A moment bootstrap for the extended Hubbard model on the diamond lattice at n = 1

Spin-½ electrons move on an infinite three-dimensional lattice with sites A and B in each cell. Each cell's bonds, with the far end's cell offset in brackets, are A–B, B–A(1,0,0), B–A(0,1,0), B–A(0,0,1). Each site has four bonds.

  H = Σ_bonds [−t T_ij + V q_i q_j] + Σ_sites (U/2) q_i²,

with T_ij = Σ_σ (c†_iσ c_jσ + h.c.) and q_i = n_i − 1. Here t = 1, V = 1 and U = 2. There is n = 1 electron per site, and e is the ground-state energy per site. Which families of operators raise the lower bound on e most?

Bounds on e are rounded outwards (lower ones down, upper ones up). Gaps and percentages come from the rounded bounds.

For any operators O_a, the matrix ⟨O_a† O_b⟩ is positive semidefinite. The expectation values (moments) of a ground state averaged over the symmetries of H, particle–hole included, obey this. So the least energy of all symmetric moments that do, and that have the given density, is a lower bound, which a sum of squares certifies. Sites are named by position, so B100 is site B of cell (1,0,0). The equation of motion
  [c↑(A111), H] = −[c↑(B011) + c↑(B101) + c↑(B110) + c↑(B111)] + 2(n↓(A111) − ½) c↑(A111) + [q(B011) + q(B101) + q(B110) + q(B111)] c↑(A111)
suggests which O to try.

Positive density matrices on single bonds, kept throughout, give e ≥ −4.5312. At that optimum the amplitudes g = ⟨c†_i↑ c_j↑⟩ around a site have Σg² = 4 × 0.49614² ≈ 0.985, above Pauli's limit ⟨n↑⟩(1 − ⟨n↑⟩) = 0.500 × 0.500 ≈ 0.250. Operators are taken from windows: those of radius 0 to 2, counted in bonds, around the sites A000 B000 A001 A010 hold 4, 14 and 38 sites. Taking as O every c_i and c†_i in the largest window gives −2.7945. That optimum has Σg² = 4 × 0.2314² ≈ 0.214. The site is empty, spin up, spin down or doubly occupied with probabilities 0.4716, 0.0284, 0.0284 and 0.4716, for which Cauchy–Schwarz allows 0.0284(√0.4716 + √0.4716)² ≈ 0.054, so no state has these moments. Adding b_iσ = (2n_i,−σ − 1)c_iσ gives −2.4254. With windows of radius 0, 1 and 2 this bound is −2.8630, −2.4742 and −2.4254.

Upper bounds come from trial states. Uncorrelated sites, filled at random so as to minimize just the on-site terms, have energy 0. A Hartree–Fock state (densities that differ by up to 1.47 on equivalent sites) gives e ≤ −1.7130. Separate rods holding 3/4 of the bonds, in matrix-product states of bond dimension 50, give e ≤ −1.4634. A gap is the distance from a lower bound to −1.7130, relative to the energy 1.7130 gained over the uncorrelated sites.

Each round now tries every remaining family and keeps the best. One-site operators fill the window of radius 2, and the others that of radius 1, which has 13 bonds. Here a pair i, j is a bond; a triple i, j, k is any three connected sites; l is two bonds from i; S is the spin. Adjoints and all spin components are included. The 4-site ρ is the density matrix of the sites A000 B000 A001 A010. A ground state also has ⟨[H, O]⟩ = 0, which is tried for number-conserving O of low degree whose equation needs no new moments. Trials above a size limit were skipped. Each entry is the rise of the rounded lower bound, in percent of the distance 0.7124 from −2.4254 to the upper bound, and 0 stands for anything under 0.05.
family | new moments at first | round 1 | round 2 | round 3 | round 4 | round 5 | round 6
{n_i, n_i², S_i, c†_i c_j} | 86 | 36.1 | 3.2 | 0.8 | 1.9 | kept | kept
{c_i c_i, c_i c_j} | 29 | 0 | 0 | 0 | 0 | 0 | 0
q_i c_j | 39 | 76.4 | kept | kept | kept | kept | kept
S_i c_j | 48 | 18.8 | 7.6 | 1.2 | kept | kept | kept
c†_i c_j c_j | 39 | 3.4 | 0.9 | 0.4 | 0.2 | 0.7 | kept
S_i S_j | 20 | 0 | 0 | 0 | 0 | 0 | 0
q_i q_j c_k | 186 | 0 | 0 | 0 | 0.1 | 0 | not tried
c_i c_l | 64 | 0 | 0 | 0 | 0 | 0 | 0
q_i c_l | 90 | 0.2 | 10.3 | kept | kept | kept | kept
4-site ρ | 105 | 34.9 | 0 | 0 | 0 | 0 | 0
⟨[H, O]⟩ = 0 | 0 | no equations | 0 | 0 | 0 | 0.4 | 0.3
Once q_i c_j is in, the gain from q_i c_l grows from 0.2% to 10.3%. Once S_i c_j is in, the gain from {n_i, n_i², S_i, c†_i c_j} grows from 0.8% to 1.9%. Most of what 4-site ρ offered in round 1 is also supplied by q_i c_j. Most of what {n_i, n_i², S_i, c†_i c_j} offered in round 1 is also supplied by q_i c_j.

In the ladder each row adds to those above it. The last columns are some uncertified means at one optimum. Sums and limits use their unrounded values.
added | moments | largest matrix | seconds for this solve alone | lower bound | gap | q_i² | T_ij | q_i q_j | S_i·S_j | Σg² | its Cauchy–Schwarz limit
bonds only | 7 | 4 | <0.1 | −4.5312 | 165% | 0.562 | 1.985 | −0.562 | −0.328 | 0.985 | 0.246
c_i | 14 | 38 | <0.1 | −2.7945 | 63% | 0.943 | 0.926 | −0.943 | −0.043 | 0.214 | 0.054
b_i | 32 | 76 | <0.1 | −2.4254 | 42% | 0.645 | 0.890 | −0.645 | −0.149 | 0.198 | 0.229
q_i c_j | 71 | 102 | 0.2 | −1.8813 | 9.8% | 0.714 | 0.747 | −0.551 | −0.075 | 0.139 | 0.204
q_i c_l | 191 | 162 | 0.8 | −1.8077 | 5.5% | 0.703 | 0.718 | −0.537 | −0.099 | 0.129 | 0.209
S_i c_j | 282 | 188 | 2 | −1.7993 | 5.0% | 0.701 | 0.724 | −0.526 | −0.051 | 0.131 | 0.210
{n_i, n_i², S_i, c†_i c_j} | 358 | 188 | 2 | −1.7858 | 4.2% | 0.693 | 0.728 | −0.511 | −0.054 | 0.133 | 0.213
c†_i c_j c_j | 452 | 214 | 2 | −1.7809 | 4.0% | 0.707 | 0.723 | −0.521 | −0.053 | 0.131 | 0.207
⟨[H, O]⟩ = 0 | 452 | 214 | 3 | −1.7791 | 3.9% | 0.711 | 0.727 | −0.517 | −0.051 | 0.132 | 0.206
all the others at once | 1041 | 286 | 10 | −1.7761 | 3.7% | 0.710 | 0.726 | −0.517 | −0.051 | 0.132 | 0.206
A spin with four neighbours has Σ_j S_i·S_j ≥ −1.5. In the row 'b_i', a site holds a spin with probability 0.356, which allows −0.534, yet the sum is −0.596. The later rows respect this to 0.01.

From the bound −1.7791 after round 6, leaving out c_i costs 0.2183; q_i c_j costs 0.0723; {n_i, n_i², S_i, c†_i c_j} costs 0.0183; q_i c_l costs 0.0127; b_i costs 0.0067; S_i c_j costs 0.0051; c†_i c_j c_j costs 0.0039; ⟨[H, O]⟩ = 0 costs 0.0018.

The gap 0.0631 of the best bound splits among the terms of H by the difference of their uncertified means:
term | coefficient per site | mean in the bound | in the best trial state | part of the gap
q_i² | 1 | 0.7102 | 0.7719 | 0.062
T_ij | −2 | 0.7265 | 0.6464 | 0.160
q_i q_j | 2 | −0.5166 | −0.5961 | −0.159

Result: −1.7761 ≤ e ≤ −1.7130, a gap of 3.7%.